Quantum free energy of two quartic wells joined by a spring at T = 1/2

With ħ and Boltzmann's constant 1, H = (p_x² + p_y²)/2 + V on the whole plane, and V = (x − y)² + x⁴ + (1/4)y⁴. Bound F = −T ln Z, where Z = tr e^(−H/T).

Bounds are rounded outwards (lower ones down, upper ones up), and the gaps between them come from the printed numbers, unless stated otherwise.

Expanded, V = x⁴ + (1/4)y⁴ + x² − 2xy + y².

Take a Gaussian state centred at 0 with covariances [4/15, 1/10; 1/10, 11/30] in position and [9/8, −1/4; −1/4, 7/8] in momentum. By Wick, ⟨x⁴⟩ = 16/75, ⟨y⁴⟩ = 121/300, ⟨x²⟩ = 4/15, ⟨xy⟩ = 1/10 and ⟨y²⟩ = 11/30, so ⟨H⟩ = 1 + 16/75 + 121/1200 + 4/15 − 1/5 + 11/30 = 699/400. The covariances' product has eigenvalues (n + ½)² = (137 − 5√5)/480, (137 + 5√5)/480, and those Bose occupations give the entropy S = Σ[(n + 1)ln(n + 1) − n ln n] ≈ 0.2829. Any state has ⟨H⟩ − TS ≥ F (Gibbs–Bogoliubov), so F ≤ 1.6061.

Oscillator states |n,m⟩ of frequencies 7/3 and 5/3 have ⟨H⟩ ≈ 0.275510n² + 0.135000m² + 1.87075n + 1.56833m + 1.71954, whose lowest values are 1.720, 3.423, 3.866, 5.396, 5.569, 6.563. By Peierls's inequality their Boltzmann factors sum to at most Z, so all those with n, m ≤ 17 together give F ≤ 1.6962.

From below, V = (9/5)x² − 2xy + (13/10)y² − 1/4 + P with P = (x² − 2/5)² + (1/4)(y² − 3/5)² ≥ 0. Dropping P lowers every level, and leaves a harmonic well with floor −1/4, Hessian [18/5, −2; −2, 13/5] and ω² = (31 − 5√17)/10, (31 + 5√17)/10. The floor plus Σ T ln(2 sinh(ω/2T)), about −0.2500 + 0.4397 + 1.1306, gives F ≥ 1.3203.

Golden–Thompson, tr e^(A+B) ≤ tr e^A e^B, puts F above its classical value: Z ≤ (T/2π) ∫e^(−V/T). The first factor is 0.079577, and interval arithmetic puts the integral at most 1.6058, so F ≥ 1.0287.

Jensen's inequality for paths about their centroid (Feynman–Hibbs) smears V with variance 1/(12T) = 1/6 into x⁴ + (1/4)y⁴ + 2x² − 2xy + (5/4)y² + 7/16. The same formula then bounds Z from below, with an integral of at least 0.427599, so F ≤ 1.6903.

Another split, picked for its gap in a larger basis, is V = 4x² − 2xy + (5/2)y² − 9/2 + P with P = (x² − 3/2)² + (1/4)(y² − 3)². Now keep P, and let Π project on the harmonic well's states of few quanta. The levels of ΠHΠ bound F from above. Replacing P by the smaller PΠ(ΠPΠ)⁻¹ΠP (Bazley–Fox) bounds it from below, and changes only finitely many harmonic levels, so the rest sum exactly. Gaps are relative to the estimated mean energy above V's minimum, Δ ≈ 1.75.
quanta | states | F ≥ | F ≤ | gap/Δ | time
1 | 3 | 1.252 | 1.705 | 26% | <0.01 s
2 | 6 | 1.567 | 1.603 | 2.1% | <0.01 s
4 | 15 | 1.5874 | 1.5891 | 0.097% | <0.01 s
6 | 28 | 1.58783 | 1.58801 | 0.010% | <0.01 s
8 | 45 | 1.587870 | 1.587887 | 0.00097% | 0.01 s
12 | 91 | 1.5878746 | 1.5878749 | 1.7×10⁻⁵% | 0.03 s
With 15 states the first levels lie in [1.6303, 1.6311], [2.90, 2.92], [4.07, 4.10], [4.41, 4.45], [5.63, 5.67], [6.00, 6.33]. With the first split, 45 states would leave an unrounded gap of 0.031% of Δ. That split's harmonic bound beats the first row's lower bound.

These are the bounds on F over a range of temperatures, with each simple method's parameters chosen anew.
T | harmonic: F ≥ | classical: F ≥ | 91 states | Gaussian: F ≤ | Peierls: F ≤ | Hibbs: F ≤
1 | 0.853 | 0.887 | [1.246, 1.247] | 1.285 | 1.411 | 1.268
1/2 | 1.320 | 1.028 | [1.587, 1.588] | 1.607 | 1.697 | 1.691
1/4 | 1.401 | 0.809 | [1.629, 1.630] | 1.643 | 1.717 | 2.121
1/8 | 1.408 | 0.553 | [1.630, 1.631] | 1.643 | 1.717 | 3.746